Lowest level of a polyomino of 13 squares with free, hard and attractive walls

· · A · ·
B C D · ·
E F G H I
J K L M ·

In the union of these 13 unit squares, a particle has the energy ∫|∇ψ|² + ∮αψ², so that ∂ψ/∂n + αψ = 0 on the boundary. Here α = −1.5 along the bottom of JKLM; α = ∞ (hard, ψ = 0) along the left of A, the top of HI and the bottom of I; and α = 0 (free, or Neumann) on every other wall. Bound the lowest eigenvalue λ, in the continuum, and decide its sign. How does λ respond to a change of one wall?

Bounds are rounded outwards (lower ones down, upper ones up). Gaps come from the printed numbers.

Along a straight run of squares, the energy per unit probability is at least the lowest level of an interval with the same length and end coefficients.

direction | runs | length | α at the ends | level ≥
along x | A | 1 | 0, ∞ | 2.467
along x | BCD | 3 | 0, 0 | 0
along x | EFGHI | 5 | 0, 0 | 0
along x | JKLM | 4 | 0, 0 | 0
along y | ADGL | 4 | −1.5, 0 | −2.251
along y | BEJ, CFK | 3 | −1.5, 0 | −2.252
along y | HM | 2 | −1.5, ∞ | −2.228
along y | I | 1 | ∞, ∞ | 9.869

No square's two runs are cheaper than B's, so slicing gives λ ≥ −2.252.

From above, try a piecewise bilinear ψ with these corner values:

 ·  ·  0  0  ·  ·
 0  0  0  0  ·  ·
 1  1  1  0  0  0
 4  4  4  3  0  0
19 19 17 15 15  ·

Summed over A to M, ∫|∇ψ|² = (0 + 6 + 6 + 4 + 54 + 54 + 60 + 36 + 0 + 1350 + 1186 + 952 + 1116)/6 = 804 and ∫ψ² = (0 + 12 + 12 + 4 + 252 + 252 + 174 + 36 + 0 + 5436 + 4948 + 3898 + 3006)/36 = 3005/6. The integral of ψ² is 3500/3 where α = −1.5. So λ ≤ −5676/3005 ≤ −1.888.

Hersch's method gives each shared edge its own number p, and adds p∫ψ² over that edge to the energy on one side and −p∫ψ² on the other, which changes nothing in total. Each square then separates into intervals with these Robin coefficients at their ends (α at walls), and λ is at least the lowest square's level. The table gives each interval's two coefficients and its ground state, with rounded constants and coordinates measured within the square, and adds up the exact levels, each rounded down.

square | x ends: ground state | y ends: ground state | level ≥
A | (∞, 0): sin(πx/2) | (−2.11, 0): cosh(2.17(1−y)) | 2.467 − 4.693 = −2.226
B | (0, 0.03): cos(0.172x) | (−1.36, 0): cosh(1.50(1−y)) | 0.029 − 2.256 = −2.227
C | (−0.03, 0.21): cos(0.405x + 0.074) | (−1.41, 0): cosh(1.54(1−y)) | 0.163 − 2.386 = −2.223
D | (−0.21, 0): cosh(0.475(1−x)) | (−1.45, 2.11): sinh(1.42(1−y) + 0.81) | −0.226 − 2.008 = −2.234
E | (0, 0.02): cos(0.141x) | (−1.49, 1.36): cosh(1.50(1−y) + 1.5) | 0.019 − 2.242 = −2.223
F | (−0.02, 0.03): cos(0.0968x + 0.20) | (−1.49, 1.41): cosh(1.49(1−y) + 1.8) | 0.009 − 2.234 = −2.225
G | (−0.03, 0.12): cos(0.290x + 0.10) | (−1.52, 1.45): cosh(1.52(1−y) + 1.8) | 0.083 − 2.322 = −2.239
H | (−0.12, 3.47): sin(1.15(1−x) + 0.32) | (−1.97, ∞): sinh(1.88(1−y)) | 1.316 − 3.536 = −2.220
I | (−3.47, 0): cosh(3.48(1−x)) | (∞, ∞): sin(πy) | −12.088 + 9.869 = −2.219
J | (0, 0.02): cos(0.141x) | (−1.5, 1.49): cosh(1.50(1−y) + 2.8) | 0.019 − 2.252 = −2.233
K | (−0.02, 0.04): cos(0.138x + 0.14) | (−1.5, 1.49): cosh(1.50(1−y) + 2.8) | 0.019 − 2.252 = −2.233
L | (−0.04, 0.05): cos(0.0893x + 0.42) | (−1.5, 1.52): sinh(1.50(1−y) + 2.5) | 0.007 − 2.247 = −2.240
M | (−0.05, 0): cosh(0.225(1−x)) | (−1.5, 1.97): sinh(1.48(1−y) + 0.97) | −0.051 − 2.185 = −2.236

Hence λ ≥ −2.240, set by L. Subdividing tightens this. Each row below uses the optimal p on its grid for the lower bound, and Rayleigh–Ritz with piecewise biquadratic functions for the upper one. The best trial state's kinetic energy is 2.35. Graded parts grow as 1:3:5:… from both ends.

parts per side | numbers p | functions | lower | upper | gap/kinetic energy | time
1 | 17 | 60 | −2.235 | −2.194 | 1.7% | 9 ms
2 equal | 86 | 226 | −2.231 | −2.211 | 0.85% | 20 ms
4 graded | 380 | 870 | −2.2255 | −2.2165 | 0.38% | 40 ms
8 graded | 1592 | 3406 | −2.2224 | −2.2184 | 0.17% | 0.2 s
16 graded | 6512 | 13470 | −2.2208 | −2.2191 | 0.072% | 1.0 s

The attraction pulls λ below zero, which the bilinear trial state is the first to prove.

With a single wall changed, the same two methods give these enclosures of λ, for seven of the ten walls.

wall | α | lower | upper
bottom of JKLM | −1.5 → 0 | 0.2034 | 0.2102
left of A | ∞ → 0 | −2.222 | −2.219
bottom of I | ∞ → 0 | −2.232 | −2.231
top of HI | ∞ → 0 | −2.228 | −2.224
right of M | 0 → ∞ | −2.096 | −2.095
top of BC | 0 → ∞ | −2.221 | −2.217
left of BEJ | 0 → ∞ | −2.036 | −2.029